A strict-correlation bound on the ground state of four electrons hopping on 7 sites in a row

A finite lattice model has four spin-½ electrons, at most two per site. The sites are at A 0, B 1, C 2, D 3, E 4, F 5, G 6. The softened Coulomb pair energy 200/√(r² + 1) is rounded to w = 141, 89, 63, 49, 39, 33 at distances r = 1, 2, 3, 4, 5, 6. A pair on one site has w = 200. A trap 14r² around D gives the rounded site energies v = A 126, B 56, C 14, D 0, E 14, F 56, G 126. With n_i counting the particles on site i, the Hamiltonian is Ĥ = T + Σ v_i n_i + W, where W is the total repulsion and T hops with amplitude −t = −20 along the bonds AB, BC, CD, DE, EF, FG. E₀ is its lowest eigenvalue.

Bounds are rounded outwards (lower ones down, upper ones up). Gaps come from the printed numbers.

The pair energies are
    A   B   C   D   E   F   G
A 200 141  89  63  49  39  33
B     200 141  89  63  49  39
C         200 141  89  63  49
D             200 141  89  63
E                 200 141  89
F                     200 141
G                         200

Upper bounds. Without hopping, the best configuration (list of occupied sites) is ACEG, with repulsion 89 + 49 + 33 + 89 + 49 + 89 = 398 and site energy 280, so E₀ ≤ 678. A trial vector from diagonalizing 441 states of least |S_z| gives E₀ ≤ 591.75, with ⟨n⟩ = A 0.39, B 0.65, C 0.73, D 0.47, E 0.73, F 0.65, G 0.39 (rounding makes them total 4.01). Gaps are relative to the 86.25 that hopping gains.

Lower bounds. For any potential u, Ĥ = (T + Σ (v_i + u_i) n_i) + (W − Σ u_i n_i). The first part describes free fermions, and is at least the sum of its lowest filled levels, which are rounded down here. The second is classical, and is at least its minimum over the 161 configurations.
1. Take u = 0. The filled levels sum to −2·24.21 + 2·5.51 = −37.40. The classical minimum is 398, at ACEG. So E₀ ≥ 360.60 (gap 268%).
2. Take u = −v, which leaves bare hopping. The filled levels sum to −2·36.96 − 2·28.29 = −130.50. The classical minimum is 398 + 280 = 678, at ACEG. So E₀ ≥ 547.50 (gap 51%).
3. Take the mean field of the trial occupations, Σ_{j≠i} w_ij ⟨n_j⟩ + 100⟨n_i⟩, rounded and shifted: u = (0, 59, 92, 119, 92, 59, 0). The filled levels sum to 2·75.20 + 2·85.55 = 321.50. The classical minimum is 484 − 270 = 214, at ACDF (tied with ACEG and BDEG). So E₀ ≥ 535.50 (gap 65%).
4. Maximize over u, which is Kohn–Sham theory with the strictly correlated functional, and round: u = (0, 76, 113, 127, 113, 76, 0). The filled levels sum to 2·91.11 + 2·100.82 = 383.86. The classical minimum is 484 − 316 = 168, at ACDF (tied with ACEF, BCEF, BCEG and BDEG). So E₀ ≥ 551.86 (gap 46%).

Before u is rounded, mixtures of the free ground states and of the classical minima share one density, A 0.35, B 0.65, C 0.72, D 0.56, E 0.72, F 0.65, G 0.35 (uncertified). The determinant of the filled levels is itself a trial state, with energy at most 626.1. The gap of 39.89 has two sources: the trial vector lies 17.24 above step 4's sum of levels and 22.65 above its classical minimum. Eight of the vector's likeliest configurations are
configuration | repulsion W | Σu | W − Σu above its minimum | probability
BCEF | 141 + 63 + 49 + 89 + 63 + 141 = 546 | 378 | 0 | 0.139
ACEF | 89 + 49 + 39 + 89 + 63 + 141 = 470 | 302 | 0 | 0.099
BCEG | 141 + 63 + 39 + 89 + 49 + 89 = 470 | 302 | 0 | 0.099
ACEG | 89 + 49 + 33 + 89 + 49 + 89 = 398 | 226 | 4 | 0.062
ACDF | 89 + 63 + 39 + 141 + 63 + 89 = 484 | 316 | 0 | 0.054
BDEG | 89 + 63 + 39 + 141 + 63 + 89 = 484 | 316 | 0 | 0.054
BCDF | 141 + 89 + 49 + 141 + 63 + 89 = 572 | 392 | 12 | 0.050
BDEF | 89 + 63 + 49 + 141 + 89 + 141 = 572 | 392 | 12 | 0.050

Changing the hopping, with u optimized anew and each gap relative to that hopping's gain:
t | E₀ ≥, with u = 0 | E₀ ≥, best u | E₀ ≤ | gap
3 | 423.1 | 661.11 | 672.01 | 182%
8 | 409.9 | 629.52 | 653.31 | 96%
20 | 360.6 | 551.86 | 591.75 | 46%
30 | 310.7 | 486.85 | 533.39 | 32%
80 | 19.4 | 161.25 | 219.77 | 13%
300 | −1388.3 | −1272.22 | −1207.07 | 3.5%